Ising network of seven spins with a uniform cavity mode

With Pauli matrices X, Y, Z, and no cut-off on the quanta, whose energy is the unit,
H = h + a†a + gV(a + a†), g = 0.2,
h = X₁ + X₂ + X₃ + X₄ + X₅ + X₆ + X₇ − 0.25(Z₁Z₂ + Z₂Z₃ + Z₂Z₄ + Z₃Z₄ + Z₃Z₅ + Z₄Z₅ + Z₄Z₆ + Z₄Z₇),
V = Z₁ + Z₂ + Z₃ + Z₄ + Z₅ + Z₆ + Z₇.
Enclose the lowest energy E.

Bounds are rounded outwards (lower ones down, upper ones up). Gaps come from the printed numbers.

h has the lowest level −7.1399. With |A|² = A†A, dropping |a + gV|² leaves h − 0.04V² ≥ −7.645, where
V² = 7 + 2(Z₁Z₂ + Z₁Z₃ + Z₁Z₄ + Z₁Z₅ + Z₁Z₆ + Z₁Z₇ + Z₂Z₃ + Z₂Z₄ + Z₂Z₅ + Z₂Z₆ + Z₂Z₇ + Z₃Z₄ + Z₃Z₅ + Z₃Z₆ + Z₃Z₇ + Z₄Z₅ + Z₄Z₆ + Z₄Z₇ + Z₅Z₆ + Z₅Z₇ + Z₆Z₇).
The bound ignores the commutators
C = [h, V] = −2i(Y₁ + Y₂ + Y₃ + Y₄ + Y₅ + Y₆ + Y₇),
D = [V, C] = −4(X₁ + X₂ + X₃ + X₄ + X₅ + X₆ + X₇),
C†C = 28 + 8(Y₁Y₂ + Y₁Y₃ + Y₁Y₄ + Y₁Y₅ + Y₁Y₆ + Y₁Y₇ + Y₂Y₃ + Y₂Y₄ + Y₂Y₅ + Y₂Y₆ + Y₂Y₇ + Y₃Y₄ + Y₃Y₅ + Y₃Y₆ + Y₃Y₇ + Y₄Y₅ + Y₄Y₆ + Y₄Y₇ + Y₅Y₆ + Y₅Y₇ + Y₆Y₇).

Eigenstates have ⟨[H, Va]⟩ = ⟨(C − V)a − gV²⟩ = 0. Adding cg times this and its adjoint turns the square into |a + g(1 − c)V − gcC|², and leaves h − g²[(1 + c²)V² − c(1 − c)D + c²C†C]. Its lowest level, a lower bound on E for any c, is at least −7.539 at c = 0.15, −7.525 at 0.2, −7.522 at 0.25, −7.530 at 0.3 and −7.580 at 0.4 (near the best of eleven values tried, 60 ms in all). For c = 0.25 the operator is
h − 0.0425V² + 0.0075D − 0.0025C†C = −0.3675 + 0.97(X₁ + X₂ + X₃ + X₄ + X₅ + X₆ + X₇) − 0.02(Y₁Y₂ + Y₁Y₃ + Y₁Y₄ + Y₁Y₅ + Y₁Y₆ + Y₁Y₇ + Y₂Y₃ + Y₂Y₄ + Y₂Y₅ + Y₂Y₆ + Y₂Y₇ + Y₃Y₄ + Y₃Y₅ + Y₃Y₆ + Y₃Y₇ + Y₄Y₅ + Y₄Y₆ + Y₄Y₇ + Y₅Y₆ + Y₅Y₇ + Y₆Y₇) − 0.335(Z₁Z₂ + Z₂Z₃ + Z₂Z₄ + Z₃Z₄ + Z₃Z₅ + Z₄Z₅ + Z₄Z₆ + Z₄Z₇) − 0.085(Z₁Z₃ + Z₁Z₄ + Z₁Z₅ + Z₁Z₆ + Z₁Z₇ + Z₂Z₅ + Z₂Z₆ + Z₂Z₇ + Z₃Z₆ + Z₃Z₇ + Z₅Z₆ + Z₅Z₇ + Z₆Z₇).

The adiabatic bound works with the coordinate q = (a + a†)/2 instead. The zero-point energy of an oscillator of frequency κ gives a†a ≥ (1 − κ²)q² − (1 − κ)/2, and what is left can be minimized at each q. The lowest level of h + 0.4qV is concave in q, so it lies above its chords, and its slope is at most 2.8 in size. At q = 0, ±0.2, …, ±1.6 it is at least −7.14, −7.189, −7.325, −7.534, −7.798, −8.104, −8.444, −8.811, −9.2. With κ = 0.35 the worst piece is −6.574 − 1.53q + 0.8775q² − 0.325, at q ≈ 0.872, so E ≥ −7.566. A finer and wider grid gives −7.562 at κ = 0.35, and a coherent state at q = 0.6 gives E ≤ −7.173.

Ritz gives −7.313 with 1 quantum, −7.365 with 2, −7.3896 with 4 and −7.3914143 with 8. From below, E ≥ x if every 128×128 pivot Fₙ = h + n − x − (n + 1)g²VFₙ₊₁⁻¹V is positive, where a completed square shows Fₙ ≥ n/2 for large n. With that and Ritz at 20 quanta, E is in [−7.3914162, −7.3914161] (0.5 s). Relative to the shift from h's level (≈ 0.252) the gaps are 101% (square), 52% (commutator) and 68% (adiabatic).

uncertified means | h | V² | D | C†C
lowest level at c = 0 | −7.01 | 15.86 | 25.77 | 11.81
at c = 0.25 | −6.98 | 16.64 | 25.47 | 11.45
Ritz state, with ⟨a†a⟩ ≈ 0.26 | −6.89 | 15.27 | 25.36 | 19.69

As g varies, with the lower bounds on the left:
g | square | commutator (c) | adiabatic (κ) | E | coherent state
0.05 | −7.166 | −7.158 (0.25) | −7.160 (0.96) | [−7.151, −7.150] | −7.139
0.1 | −7.246 | −7.213 (0.25) | −7.223 (0.85) | [−7.187, −7.186] | −7.139
0.15 | −7.396 | −7.322 (0.25) | −7.341 (0.65) | [−7.257, −7.256] | −7.139
0.2 | −7.645 | −7.522 (0.25) | −7.562 (0.35) | [−7.392, −7.391] | −7.173
0.3 | −8.755 | −8.622 (0.15) | −8.851 (0.1) | [−8.431, −8.430] | −8.368
0.4 | −11.301 | −11.236 (0.05) | −11.594 (0.05) | [−11.127, −11.126] | −11.100